The saturation field of the spin-1 Heisenberg sawtooth chain with single-ion anisotropy

Each cell n ∈ ℤ has spins aₙ and bₙ of length 1 (ħ = 1), and

H = H₀ − h Sᶻ_total, with H₀ = Σₙ [aₙ·bₙ + bₙ·aₙ₊₁ + 0.75 aₙ·aₙ₊₁ − (aᶻₙ)² − (bᶻₙ)²].

Bracket h_sat, the least h at which the polarized state is a ground state.

Bounds and percentage ranges are rounded outwards (lower ends down, upper ends up). Excesses come from the printed numbers.

The polarized state has ⟨H₀⟩ = 2 × 1 + 0.75 × 1 − 2 × 1 = 0.75 per cell. A magnon (one spin lowered by a step) of momentum k costs an eigenvalue of h + T, where the Hermitian matrix T has

T_aa = −2.5 + 1.5 cos k, T_bb = −1, T_ab = 1 + e^(−ik).

With u = cos k, det(h + T) = h² + 1.5uh − 3.5h − 3.5u + 0.5. This is (h − 3)(h + 1) at k = 0 and (h − 4)(h − 1) at k = π. Over all k, the largest root in h occurs at k = π. Below it a magnon lowers the energy, so h_sat ≥ h₁ = 4, where det(h + T) = 2.5(u + 1).

For each spin let ν = s − Sᶻ and β = S⁺/√(2s). Then, summing the quadratic form over sites, H = const + β†(h + T)β + V, with

V = Σₙ [ν(aₙ)ν(bₙ) + ν(bₙ)ν(aₙ₊₁) + 0.75 ν(aₙ)ν(aₙ₊₁) + (h − 4.5) ν(aₙ)(ν(aₙ) − 1)/2 + (h − 3) ν(bₙ)(ν(bₙ) − 1)/2].

At h = 4, with |A|² = A†A, β†(h + T)β = Σₙ [(1/6) |a⁺ₙ + 3b⁺ₙ + a⁺ₙ₊₁|² + (5/24) |a⁺ₙ + a⁺ₙ₊₁|²]. Magnons attract through ν(aₙ)(ν(aₙ) − 1), so h₁ might not suffice.

N magnons that change H₀ by E prove h_sat ≥ −E/N. A site named twice is lowered twice. On Bloch sums of the magnon pairs a₁a₁, a₁a₂, a₁a₃ and a₁a₄ with momentum 0, H₀ changes by [[−7, 1.5, 0, 0], [1.5, −4.25, 1.5, 0], [0, 1.5, −5, 1.5], [0, 0, 1.5, −5]], with lowest level at most −7.8797, so h_sat ≥ 3.9398, not yet above h₁. Each row below limits the span from the first magnon to the last, in sites ordered a₁, b₁, a₂, …, which cramps the larger N.

N | greatest span | states | momentum | mean span | h_sat ≥ | above h₁?
2 | 48 | 98 | 0 | 4.8 | 4.0066 | yes
3 | 24 | 648 | π | 12.6 | 3.9934 | no
4 | 12 | 860 | 0 | 7.8 | 3.9521 | no
5 | 8 | 756 | π | 7.8 | 3.6455 | no
6 | 6 | 432 | 0 | 6.0 | 3.2194 | no

The two magnons favour a₁a₁ (42%), a₁a₂ (14%) and a₁a₃ (10%), with the rest spread over other configurations.

From above, H is the sum of the translates of

K = a₁·b₁ + b₁·a₂ + (3/4) a₁·a₂ − (1/2) [(aᶻ₁)² + (aᶻ₂)²] − (bᶻ₁)² − h[(1/2) (aᶻ₁ + aᶻ₂) + bᶻ₁],

whose polarized state lies below all its states with 1, 2, 3 and 4 magnons beyond h ≈ 4.000, 4.023, 2.891 and 2.223 respectively (no larger number needs more than the highest of these), so h_sat ≤ 4.023. Longer runs of sites, and added terms that cancel between translates, give these upper bounds:

best cluster tried of each length | equal shares | best terms added | excess over 4.0066 | time
a₁b₁a₂ | 4.023 | 4.023 | 0.41% | 0.04 s
a₁…b₂ | 5.178 | 4.020 | 0.33% | 0.08 s
b₁…b₃ | 4.38601 | 4.019 | 0.31% | 0.2 s
a₁…b₃ | 5.223 | 4.018 | 0.28% | 1 s

So 4.0066 ≤ h_sat ≤ 4.018, which exceeds h₁ by 0.16 to 0.45%. The lower bound comes from the row with N = 2 and greatest span 48, and the upper from the row a₁…b₃, by separate certificates that are not printed.

With coupling g on (aᶻₙ)² + (bᶻₙ)², and 2, 3 and 4 magnons kept within spans of only 32, 16 and 10 sites, which can understate or hide their binding:

g | h₁ | reached at | from 2 to 4 magnons | best upper bound on a₁…b₃
−0.25 | 4.75 | k = π | not needed | 4.7501
−0.5 | 4.5 | k = π | not needed | 4.5001
−1.5 | 3.5 | k = π | 3.8786 (N = 2) | 3.9127
−2 | 3 | k = π | 3.8153 (N = 2) | 3.8436
−3 | 2 | k = π | 3.7401 (N = 2) | 3.7585